Stability against breakup of charges (−1, −1, +3, −1) of masses (10, 1.5, 1, 1) in a plane

Four point charges move in a continuous plane, with H = Σ pᵢ²/2mᵢ + Σᵢ<ⱼ qᵢqⱼ/rᵢⱼ and ħ = 1. Particles 1 to 4 have charges −1, −1, +3, −1 and masses 10, 1.5, 1, 1. E is the bottom of the spectrum, at zero total momentum. Labels such as 13 name groups of particles. Is there a bound state, and by how much?

All bounds are rounded outwards (lower ones down, upper ones up). Percentages come from the printed numbers and, except the first trial function's, are rounded down.

By the HVZ theorem the continuum starts at the lowest breakup into two fragments. A trial energy proves binding only against lower bounds on those. A fragment with no attraction counts as 0, and a pair with attraction −g/r and ν = 1/mᵢ + 1/mⱼ has −2g²/ν. Triples are bounded below by a verified local energy (Barta) or by their pairs. Upper bounds come from Gaussians or from their own breakups. Rounded outwards:
13: g = 3, ν = 1.1, energy [−16.3637, −16.3636]
23: g = 3, ν = 5/3, energy −10.8
34: g = 3, ν = 2, energy −9
123: [−24.4068, −24.3344], at least 48% below its pair 13
134: [−22.5984, −22.5202], at least 37% below its pair 13
234: [−16.8604, −16.8141], at least 55% below its pair 23

The breakups are:
fragments | their charges | energy
123 + 4 | +1, −1 | [−24.4068, −24.3344]
134 + 2 | +1, −1 | [−22.5984, −22.5202]
234 + 1 | +1, −1 | [−16.8604, −16.8141]
13 + 24 | +2, −2 | [−16.3637, −16.3636]
14 + 23 | −2, +2 | −10.8
12 + 34 | −2, +2 | −9
124 + 3 | −3, +3 | 0
The lowest is 123 + 4. If the lowest breakup has oppositely charged fragments, their 1/r tail binds them. Here every breakup is of that type. So the system is bound whatever a trial function gives.

A first trial function is exp(−Σ aᵢⱼrᵢⱼ²), with a₁₃ = 11, a₂₃ = 2.7, a₃₄ = 0.80 and the rest zero. Its kinetic energy is Σaν ≈ (11 × 1.1 + 2.7 × 5/3 + 0.80 × 2) ≈ 18.20. Each ⟨1/r⟩ is √(2π/Ω), where Ω is the pair's resistance in a network of conductances aᵢⱼ: Ω₁₂ = 0.4613, Ω₁₃ = 0.09091, Ω₁₄ = 1.341, Ω₂₃ = 0.3704, Ω₂₄ = 1.620, Ω₃₄ = 1.250. The potential energy is 3.691 − 3 × 8.314 + 2.165 − 3 × 4.119 + 1.969 − 3 × 2.242 ≈ −36.20. The total, about −18.00, is 26% short of −24.4068.

Sums of such Gaussians, with every aᵢⱼ locally optimized as a random search adds terms, under a growing cap on their widths, give in ball arithmetic the upper bounds U. Margins are relative, and rounded down.
Gaussians | U | margin below −24.4068 | below −24.3344 (no proof) | seconds
1 | −20.34 | −16.7% | −16.5% | 0.03
3 | −24.45 | 0.176% | 0.475% | 0.09
8 | −26.39 | 8.12% | 8.44% | 0.3
20 | −26.9073 | 10.2% | 10.5% | 1.0
60 | −27.0537 | 10.8% | 11.1% | 2.9
200 | −27.0685 | 10.9% | 11.2% | 13

U first passes −24.4068 with three Gaussians. The system is bound, by at least 2.66. A separate splitting of H into triples gives E ≥ −28.248, so the binding energy is at most 3.92.

In the last trial state (⟨1/r⟩ is rounded so as to raise the energy, and ⟨r⟩ is uncertified):
pairs | qᵢqⱼ | ⟨1/r⟩ | ⟨r⟩ | ⟨r⟩ of the pair alone
12 | +1 | 5.2009 | 0.319 | –
13 | −3 | 10.990 | 0.180 | 0.183
14 | +1 | 3.8870 | 0.452 | –
23 | −3 | 6.4837 | 0.309 | 0.278
24 | +1 | 3.0056 | 0.549 | –
34 | −3 | 4.6026 | 0.447 | 0.333